Temple and Lehmann bounds for a Coulomb-plus-square-root potential for charmonium in the s wave

In the continuum in three dimensions, H = −0.625∇² + V(r), in GeV and GeV⁻¹, for two quarks of mass 1.6, with V(r) = −0.35/r + 0.7√r. Bound the lowest level E with ℓ = 0, using N-term polynomials in r times r e^(−0.8r) or in r² times r e^(−0.2r²) as reduced radial functions. Errors are relative to the kinetic energy.

Bounds are rounded outwards (lower ones down, upper ones up), and Temple's parameter ρ is rounded down. Errors and the gap come from the printed numbers.

Temple's bound, E ≥ ⟨H⟩ − σ²/(ρ − ⟨H⟩) with σ² = ⟨H²⟩ − ⟨H⟩², follows from (H − E)(H − ρ) ≥ 0. It needs a ρ above ⟨H⟩ and no higher than the rest of this sector's spectrum. Interval arithmetic shows V ≥ 1.7448 − 0.0109554/sinh²(0.31r) − 1.534981275 sech²(0.31r). That Pöschl–Teller potential, a constant plus 0.625[α²s(s − 1)/sinh²(αr) − α²b(b + 1) sech²(αr)] with α = 0.31, s = 0.76 and b = 4.58, adds 0.625[−α²(b − s − 2n)²] to that constant for n nodes. It therefore has its second level at 1.7448 + 0.625[−(0.31·1.82)²] ≈ 1.5458, so take ρ = 1.54. For reference, node counting gives 1.018926834 < E < 1.018926835, with a kinetic energy near 0.360. The tables give the N-term Ritz upper bound, that state's variance and Temple bound, and Lehmann's lower bound. Brackets give errors from the middle of the node count's interval.

For u = r e^(−0.8r), Hu/u = 0.65/r − 0.4 + 0.7√r. ⟨1/r⟩ = 4/5 = 0.8 and ⟨√r⟩ = 15√10 √π/64 ≈ 1.31367, so ⟨H⟩ ≈ 1.03957. The square is 0.4225/r² − 0.52/r + 0.91/√r + 0.16 − 0.56√r + 0.49r, so ⟨H²⟩ ≈ 0.540800 − 0.416000 + 0.765081 + 0.160000 − 0.735655 + 0.918750 ≈ 1.232976 and σ² ≈ 0.15227. Temple subtracts 0.15227/0.50043 ≈ 0.3043.
With u normalized and ru added, the matrices of 1, H and H² are S ≈ [[1, 1.875], [1.875, 4.6875]], H ≈ [[1.03957, 1.91156], [1.91156, 5.62625]] and G ≈ [[1.23298, 1.66498], [1.66498, 7.68845]]. From the unrounded entries, Ritz's equation is λ² − 2.84236λ + 1.87292 ≈ 0. Lehmann's bound, the best Temple bound in the span, is the root below ρ of det(G − ρH − λ(H − ρS)), here λ² − 9.14107λ + 8.20576 ≈ 0.
N | Ritz | its σ² | its Temple bound | Lehmann
1 | 1.040 (5.9%) | 0.1523 | 0.735 (79%) | 0.735 (79%)
2 | 1.038 (5.3%) | 0.109 | 0.820 (55%) | 1.0090 (2.8%)
3 | 1.0214 (0.69%) | 0.00774 | 1.006 (3.6%) | 1.0171 (0.51%)
4 | 1.019021 (0.026%) | 0.00124 | 1.0166 (0.65%) | 1.01843 (0.14%)
6 | 1.018952 (0.0070%) | 0.000234 | 1.01850 (0.12%) | 1.018845 (0.023%)
8 | 1.01892719 (0.000099%) | 0.0000251 | 1.018879 (0.013%) | 1.0189172 (0.0027%)
At N = 8 (0.1 s), the Ritz state's innermost 1% of probability carries 93% of σ², and its outermost 1% carries under 1%. The node count's ρ = 1.608 would take Lehmann's bound to 1.0189200 (0.0019%).

For u = r e^(−0.2r²), Hu/u = −0.35/r + 0.75 + 0.7√r − 0.1r². ⟨1/r⟩ = 0.4√10/√π ≈ 0.71364965, ⟨√r⟩ ≈ 1.3040226 and ⟨r²⟩ = 15/4 = 3.75, so ⟨H⟩ ≈ 1.038038. The square is 0.1225/r² − 0.525/r − 0.49/√r + 0.5625 + 1.05√r + 0.56r − 0.15r² − 0.14r^(5/2) + 0.01r⁴, so ⟨H²⟩ ≈ 0.0980000 − 0.3746661 − 0.3985540 + 0.5625000 + 1.3692237 + 0.9991095 − 0.5625000 − 0.7987138 + 0.2343750 ≈ 1.12877 and σ² ≈ 0.05125. Temple subtracts 0.05125/0.5020 ≈ 0.1021.
Adding r²u gives S ≈ [[1, 3.75], [3.75, 23.4375]], H ≈ [[1.03804, 3.83788], [3.83788, 30.7789]] and G ≈ [[1.12877, 4.02486], [4.02486, 44.8328]]. From the unrounded entries, Ritz's equation is λ² − 2.807876λ + 1.836840 ≈ 0. Lehmann's is λ² − 3.24494λ + 2.16592 ≈ 0.
N | Ritz | its σ² | its Temple bound | Lehmann
1 | 1.0381 (5.3%) | 0.0513 | 0.935 (23%) | 0.935 (23%)
2 | 1.0377 (5.2%) | 0.0501 | 0.937 (23%) | 0.939 (22%)
3 | 1.0236 (1.3%) | 0.0324 | 0.960 (16%) | 0.974 (12%)
4 | 1.0231 (1.2%) | 0.0313 | 0.962 (16%) | 0.974 (12%)
6 | 1.0209 (0.55%) | 0.0251 | 0.972 (13%) | 0.984 (9.7%)
8 | 1.0201 (0.33%) | 0.0216 | 0.978 (11%) | 0.989 (8.3%)
At N = 8 (0.2 s), the Ritz state's innermost 1% of probability carries 80% of σ², and its outermost 1% carries 1%.

With ρ = 1.54, the tables give at best 1.0189172 ≤ E ≤ 1.01892719, a gap of 0.0028%.